Ising chain, with J₁, J₂, J₃, J₄ and h

An infinite chain has spins σ = ±1. The energy is the sum over i of w = J₁σᵢ₋₁σᵢ + J₂σᵢ₋₂σᵢ + J₃σᵢ₋₃σᵢ + J₄σᵢ₋₄σᵢ − hσᵢ. Bound the least energy per site, E₀, over all sequences, for (J₁, J₂, J₃, J₄, h) = (−1, 3, 1, 1, 8), (5, 4, 3, 3, 3) and (7, 7, 5, 6, 8).

A sequence is a walk v → v′ on 16 states, the last four symbols, and w(x) is the cost of appending x. For any function u, u(v′) − u(v) telescopes, so E₀ ≥ min [w + u(v′) − u(v)] over all steps. Any cycle's mean cost is an upper bound, and the best u reaches the minimum mean cycle.

For (−1, 3, 1, 1, 8), no step is cheaper than appending + to −−−+, so E₀ ≥ −1 − 3 − 1 − 1 − 8 = −14. Howard's policy iteration chooses one step p from each state, at first the cheapest. It keeps the best cycle, reroutes the states that miss it, and solves u(v) = w − (cycle mean) + u(v′) along p. The next round takes the steps of least w + u(v′). The table gives each round's p, after rerouting, and its u.

v | w(+) | w(−) | p₁ | u₁ | p₂ | u₂ | p₃ | u₃
++++ | −4 | 4 | + | 0 | + | 0 | − | 0
+++− | −2 | 2 | + | −8 | − | −12 | − | −26/3
++−+ | −10 | 10 | + | −10 | + | −10 | + | −8
++−− | −8 | 8 | + | −18 | + | −18 | + | −46/3
+−++ | −6 | 6 | + | −4 | + | −4 | + | −8/3
+−+− | −4 | 4 | + | −12 | + | −12 | + | −28/3
+−−+ | −12 | 12 | + | −14 | + | −14 | + | −12
+−−− | −10 | 10 | + | −22 | + | −22 | + | −58/3
−+++ | −6 | 6 | + | −2 | + | −2 | + | −4/3
−++− | −4 | 4 | + | −10 | + | −10 | + | −22/3
−+−+ | −12 | 12 | + | −12 | + | −12 | + | −10
−+−− | −10 | 10 | + | −20 | + | −20 | + | −52/3
−−++ | −8 | 8 | + | −6 | + | −6 | + | −14/3
−−+− | −6 | 6 | + | −14 | + | −14 | + | −34/3
−−−+ | −14 | 14 | + | −16 | + | −16 | + | −14
−−−− | −12 | 12 | + | −24 | + | −24 | + | −64/3

Gaps are relative to the full range of the energy per site, from the minimum to the maximum mean cycle, 50/3.
Round 1: repeating (+) gives E₀ ≤ −4. The worst step, +++− → ++−−, gives E₀ ≥ 2 − 18 + 8 = −8, a gap of 24%.
Round 2: repeating (+) gives E₀ ≤ −4. The worst step, ++++ → +++−, gives E₀ ≥ 4 − 12 = −8, a gap of 24%.
Round 3: repeating (−−++++) gives E₀ ≤ −14/3. Take u = u₃. Then no excess Δ = w + u(v′) − u(v) + 14/3 is negative:

v | u | Δ(+) | Δ(−)
++++ | 0 | 2/3 | 0
+++− | −26/3 | 10/3 | 0
++−+ | −8 | 0 | 40/3
++−− | −46/3 | 0 | 26/3
+−++ | −8/3 | 0 | 6
+−+− | −28/3 | 0 | 2/3
+−−+ | −12 | 0 | 52/3
+−−− | −58/3 | 0 | 38/3
−+++ | −4/3 | 0 | 10/3
−++− | −22/3 | 0 | 2/3
−+−+ | −10 | 0 | 52/3
−+−− | −52/3 | 0 | 38/3
−−++ | −14/3 | 0 | 10
−−+− | −34/3 | 0 | 14/3
−−−+ | −14 | 0 | 64/3
−−−− | −64/3 | 0 | 50/3

Δ vanishes along ++−− → +−−+ → −−++ → −+++ → ++++ → +++− → ++−−, which repeats (++++−−), so E₀ = (J₁ − J₂ − J₃ − J₄ − h)/3 = −14/3. No other cycle ties. A cheapest fault, …(++++−−) +++++−− (++++−−)…, pays 2/3 on ++++ → ++++. Now vary J₃ alone. As E₀ is concave, certificates at the crossings and limits (not shown) prove the whole table.

a ground state | E₀ | range
(+) | J₃ − 5 | J₃ ≤ 1/2
(++++−−) | (−13 − J₃)/3 | 1/2 ≤ J₃ ≤ 7/2
(+++−−) | (−17 − 3J₃)/5 | 7/2 ≤ J₃ ≤ 13/3
(+++−−−) | (−5 − 3J₃)/3 | J₃ ≥ 13/3

For (5, 4, 3, 3, 3), no step is cheaper than appending + to −−−−, so E₀ ≥ −5 − 4 − 3 − 3 − 3 = −18.

v | w(+) | w(−) | p₁ | u₁
++++ | 12 | −12 | − | −8
+++− | 2 | −2 | − | 0
++−+ | 4 | −4 | − | 0
++−− | −6 | 6 | + | −2
+−++ | 6 | −6 | − | −2
+−+− | −4 | 4 | + | 0
+−−+ | −2 | 2 | − | 0
+−−− | −12 | 12 | + | −10
−+++ | 6 | −6 | − | −2
−++− | −4 | 4 | + | 0
−+−+ | −2 | 2 | + | 0
−+−− | −12 | 12 | + | −8
−−++ | 0 | 0 | + | 2
−−+− | −10 | 10 | + | −6
−−−+ | −8 | 8 | + | −2
−−−− | −18 | 18 | + | −16

Round 1: repeating (−++−+) gives E₀ ≤ −4. Take u = u₁. Then no excess Δ = w + u(v′) − u(v) + 4 is negative:

v | u | Δ(+) | Δ(−)
++++ | −8 | 16 | 0
+++− | 0 | 6 | 0
++−+ | 0 | 6 | 0
++−− | −2 | 0 | 2
+−++ | −2 | 10 | 0
+−+− | 0 | 0 | 0
+−−+ | 0 | 4 | 0
+−−− | −10 | 0 | 10
−+++ | −2 | 4 | 0
−++− | 0 | 0 | 6
−+−+ | 0 | 0 | 6
−+−− | −8 | 0 | 14
−−++ | 2 | 0 | 2
−−+− | −6 | 0 | 12
−−−+ | −2 | 0 | 8
−−−− | −16 | 0 | 22

Δ vanishes along +−+− → −+−+ → +−++ → −++− → ++−+ → +−+−, which repeats (++−+−), so E₀ = (J₂ + J₃ − 3J₁ − 3J₄ − h)/5 = −4. Other cycles, such as (++−+−−+−), have no excess either. In all, 9 steps on 8 states lie on such cycles. The largest eigenvalue of their adjacency matrix is the root 1.1148 of x⁸ − x³ − 1, whose logarithm, 0.109, is the residual entropy per site. Now vary h ≥ 0 alone.

a ground state | E₀ | range
(++−+−−+−) | −4 | 0 ≤ h ≤ 3
(++−+−) | (−17 − h)/5 | 3 ≤ h ≤ 13
(++++−−) | (−5 − h)/3 | 13 ≤ h ≤ 35/2
(++++−) | (15 − 3h)/5 | 35/2 ≤ h ≤ 30
(+) | 15 − h | h ≥ 30

For (7, 7, 5, 6, 8), no step is cheaper than appending + to −−−−, so E₀ ≥ −7 − 7 − 5 − 6 − 8 = −33.

v | w(+) | w(−) | p₁ | u₁
++++ | 17 | −17 | − | −12
+++− | 3 | −3 | − | −2
++−+ | 3 | −3 | − | 0
++−− | −11 | 11 | + | −6
+−++ | 7 | −7 | − | −2
+−+− | −7 | 7 | + | −4
+−−+ | −7 | 7 | − | −2
+−−− | −21 | 21 | + | −24
−+++ | 5 | −5 | − | 0
−++− | −9 | 9 | + | −2
−+−+ | −9 | 9 | + | −4
−+−− | −23 | 23 | + | −18
−−++ | −5 | 5 | + | 2
−−+− | −19 | 19 | + | −16
−−−+ | −19 | 19 | + | −10
−−−− | −33 | 33 | + | −36

Round 1: repeating (−++−+) gives E₀ ≤ −7. Take u = u₁. Then no excess Δ = w + u(v′) − u(v) + 7 is negative:

v | u | Δ(+) | Δ(−)
++++ | −12 | 24 | 0
+++− | −2 | 12 | 0
++−+ | 0 | 8 | 0
++−− | −6 | 0 | 0
+−++ | −2 | 16 | 0
+−+− | −4 | 0 | 0
+−−+ | −2 | 4 | 0
+−−− | −24 | 0 | 16
−+++ | 0 | 0 | 0
−++− | −2 | 0 | 12
−+−+ | −4 | 0 | 16
−+−− | −18 | 0 | 24
−−++ | 2 | 0 | 8
−−+− | −16 | 0 | 24
−−−+ | −10 | 0 | 20
−−−− | −36 | 0 | 40

Δ vanishes along +−+− → −+−+ → +−++ → −++− → ++−+ → +−+−, which repeats (++−+−), so E₀ = (J₂ + J₃ − 3J₁ − 3J₄ − h)/5 = −7. Other cycles, such as (+++−−−), (++++−−−) and (++−+−−+−), have no excess either. In all, 17 steps on 15 states lie on such cycles. The largest eigenvalue of their adjacency matrix is the root 1.1148 of x⁸ − x³ − 1, whose logarithm, 0.109, is the residual entropy per site. Now vary h ≥ 0 alone.

a ground state | E₀ | range
(+++−−−) | −7 | 0 ≤ h ≤ 8
(++−+−) | (−27 − h)/5 | 8 ≤ h ≤ 13
(++++−−) | (−11 − h)/3 | 13 ≤ h ≤ 65/2
(++++−) | (25 − 3h)/5 | 65/2 ≤ h ≤ 50
(+) | 25 − h | h ≥ 50